O(2) quantum rotors on the ruby lattice

Each site of the infinite ruby lattice (the 3.4.6.4 tiling) has a unit vector n with 2 components, whose squared angular momentum L² has levels l². A site has 2 hexagon bonds and 2 triangle bonds.
H = ½ Σ L_i² − (1/8) Σ_hexagon n_i·n_j − (3/8) Σ_triangle n_i·n_j.
Bound the ground-state energy per site, e.

Bounds are rounded outwards (lower ones down, upper ones up). Gaps come from the printed bounds.

Write the coupling as −½n·γn, where the matrix γ has 1/8 on hexagon bonds and 3/8 on triangle bonds. Then −1 ≤ γ ≤ 1, and dropping L² gives e ≥ −1/2. Next give each bond the share |γ_ij| of its ends' kinetic energy. Its ground state is rotation invariant, and there it is |γ_ij| times the pendulum L² − cos θ, with cos θ = n_i·n_j, which is tridiagonal on the zonal harmonics C_l, since cos θ C_l = ½(C_(l+1) + C_|l−1|). Its off-diagonal entries are negative, so putting any positive numbers in place of the C_l bounds it by the least ratio of a row's value to its C_l. Successive ratios C_l/C_(l−1) = 0.379, 0.115, 0.0564, 1, 1, … give at least −0.3792. The shares add up to ½ per site, so e ≥ −0.190.

Completing a square gives L_i² ≥ div F_i − F_i² for any tangent field F_i. For a matrix B = b(γ), let F_i be the part of (Bn)_i tangent to the sphere, and s = n_i·(Bn)_i. Then L_i² ≥ B_ii − s + s² − (Bn)_i², and s² − s ≥ −1/4. What is left of H is a quadratic form in unit vectors, which its extreme eigenvalue bounds, so
e ≥ ½ tr b − 1/8 − ½ max(b² + γ),
with the trace taken per site and the maximum over −1 ≤ γ ≤ 1. Closed walks, with steps u = 1/8 and v = 3/8, give tr γ² = 2u² + 2v² = 5/16, tr γ³ = 2v³ = 27/256, tr γ⁴ = 6u⁴ + 20u²v² + 6v⁴ = 21/128, tr γ⁵ = 30u²v³ + 10v⁵ = 405/4096 and tr γ⁶ = 22u⁶ + 132u⁴v² + 138u²v⁴ + 22v⁶ ≈ 0.108, while tr γ = 0.
b = 0.874 − 0.572γ has tr b = 0.874 and b² + γ = 0.763876 + 0.000144γ + 0.327184γ² ≤ 1.0913, so e ≥ −0.234.
b = 1.001 − 0.582γ − 0.242γ² has tr b ≈ 0.92538 and b² + γ = 1.002001 − 0.165164γ − 0.14576γ² + 0.281688γ³ + 0.058564γ⁴ ≤ 1.0314, so e ≥ −0.179.
b = 1.011 − 0.519γ − 0.219γ² − 0.112γ³ has tr b = 0.93075 and b² + γ = 1.022121 − 0.049418γ − 0.173457γ² + 0.000858γ³ + 0.164217γ⁴ + 0.049056γ⁵ + 0.012544γ⁶ ≤ 1.026, so e ≥ −0.173.
The spherical model's b = √(1 − γ) has tr b ≥ 0.9355 by Gauss quadrature, so e ≥ −0.158, which is the spin-wave energy less 1/8.

From above, independent rotors with |ψ|² = exp(κ cos θ) have ⟨cos θ⟩ = m(κ) = I₁(κ)/I₀(κ) and energy (1/8)κm − ½m². At κ = 1.8, m = 0.6620 and e ≤ −0.070. If |ψ|² is the distribution of the directions of correlated Gaussian vectors, the bound is only −0.056.

The table collects the lower bounds, by the degree of b. Gaps to −0.070 are relative to the best trial state's |e|, 0.070.
method | e ≥ | gap | seconds
single bonds | −0.190 | 171% | –
degree 1 | −0.234 | 234% | 0.005
degree 2 | −0.179 | 156% | 0.005
degree 3 | −0.173 | 147% | 0.008
degree 5 | −0.163 | 133% | 0.01
degree 8 | −0.159 | 127% | 0.05
square root | −0.158 | 126% | 0.1
So −0.158 ≤ e ≤ −0.070. Second-order perturbation theory gives −(1/64 + 9/64)/2 ≈ −0.078, which isn't excluded. Spin waves give −1/2 + 1/2 × 0.936 ≈ −0.03, above a trial state.

With N components, the coupling scaled as N(N − 1), and the better lower bound's gap relative to the size of the upper bound:
N | factor | e ≥ (bonds) | e ≥ (square root) | e ≤ | state | gap
3 | 3 | −0.548 | −0.380 | −0.196 | Gaussian | 94%
5 | 10 | −1.77 | −1.09 | −0.74 | Gaussian | 47%
9 | 36 | −6.22 | −3.55 | −2.88 | Gaussian | 23%
16 | 120 | −20.48 | −11.26 | −10.04 | Gaussian | 12%
32 | 496 | −83.85 | −45.13 | −42.65 | Gaussian | 5.8%